Order of two Bloch levels at A in a hexagonal lattice with space group P3̄

A particle in the infinite continuum has H = −∇² + V, with

V = −0.4 C₁ − 0.2 C₂ − 0.1 C₃
C₁ = cos z
C₂ = cos(x + z) + cos(y − z) + cos(x − y − z)
C₃ = cos(2x − y + z) + cos(x − 2y − z) + cos(x + y − z)

The coordinates are the phases bᵢ·r of the cell's reciprocal basis, so ∇² = ∂x² + ∂x∂y + ∂y² + 0.5∂z², with energies in units of ħ²b₁²/2m. Reciprocal vectors G = (h, j, l) have integer entries, and |G|² = h² + hj + j² + 0.5l².

At Bloch vector k = (0, 0, 1/2), sector A is even under (x, y, z) → (y, −x + y, −z). Sector B is odd under (y, −x + y, −z). Bound their lowest levels, E_A and E_B, and Δ = E_B − E_A.

Bounds are rounded outwards (lower ones down, upper ones up), and each term in a sum's upper bound is rounded up. Percentages, and bounds on Δ for this V, come from the printed numbers.

Term by term, V ≥ v = −(0.4×1 + 0.2×3 + 0.1×3) = −1.3.

Sector A has symmetrized waves of kinetic energy 0.125, 1.125, 1.125, …, of which six are needed.

function | kinetic energy t | mean square
f₁ = cos(z/2) | 0.125 | 1/2
f₂ = cos(x + z/2) + cos(y − z/2) + cos(x − y − z/2) | 1.125 | 3/2
f₃ = cos(3z/2) | 1.125 | 1/2
f₄ = cos(x + 3z/2) + cos(y − 3z/2) + cos(x − y − 3z/2) | 2.125 | 3/2
f₅ = cos(2x − y + z/2) + cos(x − 2y − z/2) + cos(x + y − z/2) | 3.125 | 3/2
f₆ = cos(2x − y + 3z/2) + cos(x − 2y − 3z/2) + cos(x + y − 3z/2) | 4.125 | 3/2

C₁f₁ = (1/2) f₁ + (1/2) f₃
C₂f₁ = (1/2) f₂ + (1/2) f₄
C₃f₁ = (1/2) f₅ + (1/2) f₆
Vf₁ = −0.2 f₁ − 0.1 f₂ − 0.2 f₃ − 0.1 f₄ − 0.05 f₅ − 0.05 f₆

So f₁ has energy θ = 0.125 − 0.2 = −0.075, and squared couplings (after normalization) w₂ = 0.1²×3 = 0.03, w₃ = 0.2² = 0.04, w₄ = 0.1²×3 = 0.03, w₅ = 0.05²×3 = 0.0075 and w₆ = 0.05²×3 = 0.0075. W = V − v is nonnegative with mean 1.1 in f₁, so Cauchy–Schwarz gives W ≥ |Wf₁⟩⟨Wf₁|/⟨f₁, Wf₁⟩ (Aronszajn). This rank-one term lifts the lowest level of −∇² + v from −1.175 to at least E, for any E between that and the next level, −0.175, at which Σ w/(t + v − E) ≤ 1.1²/(E + 1.175) − 1.1. At E = −0.37 the left side is 0.07/0.195 + 0.03/1.195 + 0.0075/2.195 + 0.0075/3.195 ≤ 0.359 + 0.026 + 0.004 + 0.003 = 0.392 and the right is at least 0.403, so E_A ≥ −0.37. V averages 0 in f₃, so f₁ + u f₃ has energy (−0.075 − 0.4 u + 1.125 u²)/(1 + u²), and u = 0.16 gives E_A ≤ −0.10.

Sector B starts at t = 0.125, 1.125, 1.125, …, of which six are needed.

function | t | mean square
g₁ = sin(z/2) | 0.125 | 1/2
g₂ = sin(x + z/2) − sin(y − z/2) − sin(x − y − z/2) | 1.125 | 3/2
g₃ = sin(3z/2) | 1.125 | 1/2
g₄ = sin(x + 3z/2) − sin(y − 3z/2) − sin(x − y − 3z/2) | 2.125 | 3/2
g₅ = sin(2x − y + z/2) − sin(x − 2y − z/2) − sin(x + y − z/2) | 3.125 | 3/2
g₆ = sin(2x − y + 3z/2) − sin(x − 2y − 3z/2) − sin(x + y − 3z/2) | 4.125 | 3/2

C₁g₁ = −(1/2) g₁ + (1/2) g₃
C₂g₁ = −(1/2) g₂ + (1/2) g₄
C₃g₁ = −(1/2) g₅ + (1/2) g₆
Vg₁ = 0.2 g₁ + 0.1 g₂ − 0.2 g₃ − 0.1 g₄ + 0.05 g₅ − 0.05 g₆

Here θ = 0.125 + 0.2 = 0.325, and w₂ = 0.1²×3 = 0.03, w₃ = 0.2² = 0.04, w₄ = 0.1²×3 = 0.03, w₅ = 0.05²×3 = 0.0075 and w₆ = 0.05²×3 = 0.0075. Now W has mean 1.5, and E = −0.26 lies between −1.175 and −0.175. The sum is 0.07/0.085 + 0.03/1.085 + 0.0075/2.085 + 0.0075/3.085 ≤ 0.824 + 0.028 + 0.004 + 0.003 = 0.859, against 1.5²/0.915 − 1.5 ≥ 0.959, so E_B ≥ −0.26. V averages 0 in g₃, so g₁ + u g₃ has energy (0.325 − 0.4 u + 1.125 u²)/(1 + u²), and u = 0.24 gives E_B ≤ 0.28.

So far −0.16 ≤ Δ ≤ 0.65, which leaves the order open. Now let P project on a sector's n functions of least kinetic energy, listed above or not. Ritz's upper bound ignores the rest. Schur's lower bound keeps the couplings to them, but lowers V to −1.3 among them. Aronszajn's lowers W = V + 1.3 ≥ 0 to WP(PWP)⁻¹PW, and also bounds the second level, which Temple's inequality needs.

sector | n | Ritz (upper) | Schur | Aronszajn | Temple | (upper − best lower)/splitting | time
A | 1 | −0.07 | −0.41 | −0.37 | no bound | 77% | 4 ms
A | 4 | −0.134 | −0.191 | −0.184 | −0.238 | 13% | 4 ms
A | 9 | −0.1590 | −0.1640 | −0.1638 | −0.1778 | 1.2% | 4 ms
A | 20 | −0.16257 | −0.16270 | −0.16270 | −0.16355 | 0.033% | 16 ms
A | 45 | −0.16268051 | −0.16268142 | −0.16268141 | −0.16269411 | 0.00023% | 13 ms
B | 1 | 0.33 | −0.30 | −0.26 | no bound | 152% | 4 ms
B | 4 | 0.239 | 0.205 | 0.208 | 0.166 | 8.0% | 2 ms
B | 9 | 0.2285 | 0.2240 | 0.2241 | 0.2113 | 1.1% | 3 ms
B | 20 | 0.225484 | 0.225396 | 0.225397 | 0.224724 | 0.022% | 3 ms
B | 45 | 0.22541238 | 0.22541189 | 0.22541189 | 0.22540412 | 0.00013% | 6 ms

Hence 0.38809240 ≤ Δ ≤ 0.38809379, and A is lower. Among all the levels at this k (uncertified), E_A is band 1 and E_B is band 2.

First-order perturbation theory gives Δ = 0.4. Second order gives −0.075 − 0.07/1 − 0.03/2 − 0.0075/3 − 0.0075/4 ≈ −0.1644 for A, which is provably too low, by about 0.44% of |Δ|. For B it gives 0.325 − 0.07/1 − 0.03/2 − 0.0075/3 − 0.0075/4 ≈ 0.2356, which is provably too high, by about 2.6% of |Δ|.

By Hellmann–Feynman, ⟨C⟩ is a level's slope in that term's amplitude. The means in the converged states are uncertified, and the last column is proved.

term | mean in f₁ | in state A | in g₁ | in state B | Δ without the term
C₁ | 1/2 | 0.66 | −1/2 | −0.22 | [0.00587, 0.00588]
C₂ | 0 | 0.51 | 0 | 0.45 | [0.384, 0.385]
C₃ | 0 | 0.14 | 0 | 0.08 | [0.382, 0.383]